Free energy of a mixed-spin Heisenberg cluster of seven sites

Quantum spins a, b, d, e, f, g of size 1 and c of size 3/2 have H = ΣJ S·S′ = a·b + b·c + b·d + c·e + c·f + c·g + f·g. With ħ and Boltzmann's constant 1, bound F = −T ln Z at T = 2.

Bounds are rounded outwards (lower ones down, upper ones up), and the gaps between them come from the printed numbers.

There are 3⁶ × 4 = 2916 states. With X = S(S + 1) = 2 and 15/4, the means mₙ of Hⁿ over them are m₁ = 0, m₂ = ΣJ²XX′/3 = (3×2² + 4×2×(15/4))/3 = 14 and, with one triangle, cfg, m₃ = (2/3)ΣΠ(JX) − ΣJ³XX′/6 = (2/3)(15) − 42/6 = 3. Exact integer traces give the next ones as 8953/18, 2545/12, 594361/24, 5293351/432.

Adding angular momenta, b·(a + c + d) ≥ −9/2, c·e ≥ −5/2 and (c·f + c·g + f·g) ≥ −7/2, so H ≥ −21/2. Parallel spins give the ceiling 9.

Z/2916 is the mean over the spectrum of φ(x) = exp(−(1/2)x), whose derivatives alternate in sign. A Gauss, Radau or Lobatto rule replaces the spectrum by a few weighted nodes with the same first K moments. It fixes none, one or both of those two ends as nodes, and the others are the roots of an orthogonal polynomial. By Hermite's remainder it overestimates Z if it has a node at −21/2, and otherwise underestimates it.
K = 2: Radau gives (8/71) φ(−21/2) + (63/71) φ(4/3) ≈ 21.47 + 0.46, so F ≥ −22.132.
   Radau gives (81/95) φ(−14/9) + (14/95) φ(9) ≈ 1.856 + 0.002, so F ≤ −17.194.
K = 3: Lobatto gives 0.05689 φ(−21/2) + 0.8486 φ(−48/161) + 0.09448 φ(9) ≈ 10.841 + 0.985 + 0.001, so F ≥ −20.897.
   Gauss, from the roots of 14x² − 3x − 196, gives 0.5143 φ((3 − 13√65)/28) + 0.4857 φ((3 + 13√65)/28) ≈ 3.168 + 0.071, so F ≤ −18.306.
K = 4: Radau, from the roots of 12411x² − 31080x − 135860, gives 0.0243098 φ(−21/2) + 0.624439 φ(−2.28547) + 0.3513 φ(4.790) ≈ 4.6326 + 1.9578 + 0.0320, so F ≥ −19.737.
   Radau, from the roots of 16398x² + 45207x − 153784, gives 0.344866 φ(−4.73675) + 0.6072 φ(1.980) + 0.04793 φ(9) ≈ 3.6832 + 0.2256 + 0.0005, so F ≤ −18.682.
K = 5: Lobatto, from the roots of x² + 0.52812x − 10.043, gives 0.013664 φ(−21/2) + 0.46332 φ(−3.4441) + 0.4878 φ(2.916) + 0.03518 φ(9) ≈ 2.604 + 2.593 + 0.114 + 0.0004, so F ≥ −19.296.
   Gauss, from the roots of 341046x³ − 72009x² − 12101176x − 15012, gives 0.200733 φ(−5.85145) + 0.60544 φ(−0.001241) + 0.19383 φ(6.064) ≈ 3.7432 + 0.6058 + 0.0093, so F ≤ −18.900.
K = 6: Radau, from the roots of x³ − 3.0762x² − 28.308x + 31.319, gives 0.007488 φ(−21/2) + 0.30716 φ(−4.5859) + 0.5459 φ(1.030) + 0.1395 φ(6.632) ≈ 1.427 + 3.042 + 0.326 + 0.005, so F ≥ −19.094.
   Radau, from the roots of x³ + 3.68694x² − 24.7361x − 36.6011, gives 0.12767 φ(−6.5959) + 0.5334 φ(−1.314) + 0.31544 φ(4.223) + 0.023446 φ(9) ≈ 3.454 + 1.029 + 0.038 + 0.0003, so F ≤ −18.973.

Twenty traces took 6 s. Gaps are relative to −T ln 2916 − F, which is 3.06 at the last row's midpoint, and K = 11 is skipped.
K | F ≥ | F ≤ | gap
6 | −19.094 | −18.973 | 4.0%
7 | −19.037 | −19.002 | 1.1%
8 | −19.0195 | −19.0110 | 0.28%
9 | −19.0153 | −19.0133 | 0.065%
10 | −19.01431 | −19.01390 | 0.013%
12 | −19.014051 | −19.014037 | 0.00046%
13 | −19.0140432 | −19.0140409 | 7.5×10⁻⁵%
For the lower bound at K = 6, the bond-by-bond floor −16 gives −19.349, and the floor −9.64 from a certified diagonalization gives −19.070.

The susceptibility has χT = tr M²e^(−H/T)/Z, with M = ΣSᶻ. The same rules bound that trace, on the spectrum weighted by M², and it is divided by the opposite bound on Z. The mean of M² over all states is ΣX/3 = 21/4, that of M²H is (2/9)ΣJXX′ = 28/3, and higher powers of H give 4981/54, 4601/12, 827699/216, 9138737/432. With K = 12:
T | F ≥ | F ≤ | χT ≥ | χT ≤
8 | −64.685 | −64.684 | 4.233 | 4.234
4 | −33.581 | −33.580 | 3.499 | 3.500
2 | −19.015 | −19.014 | 2.625 | 2.626
1 | −12.930 | −12.924 | 1.82 | 1.86
1/2 | −10.91 | −10.66 | 0.71 | 2.36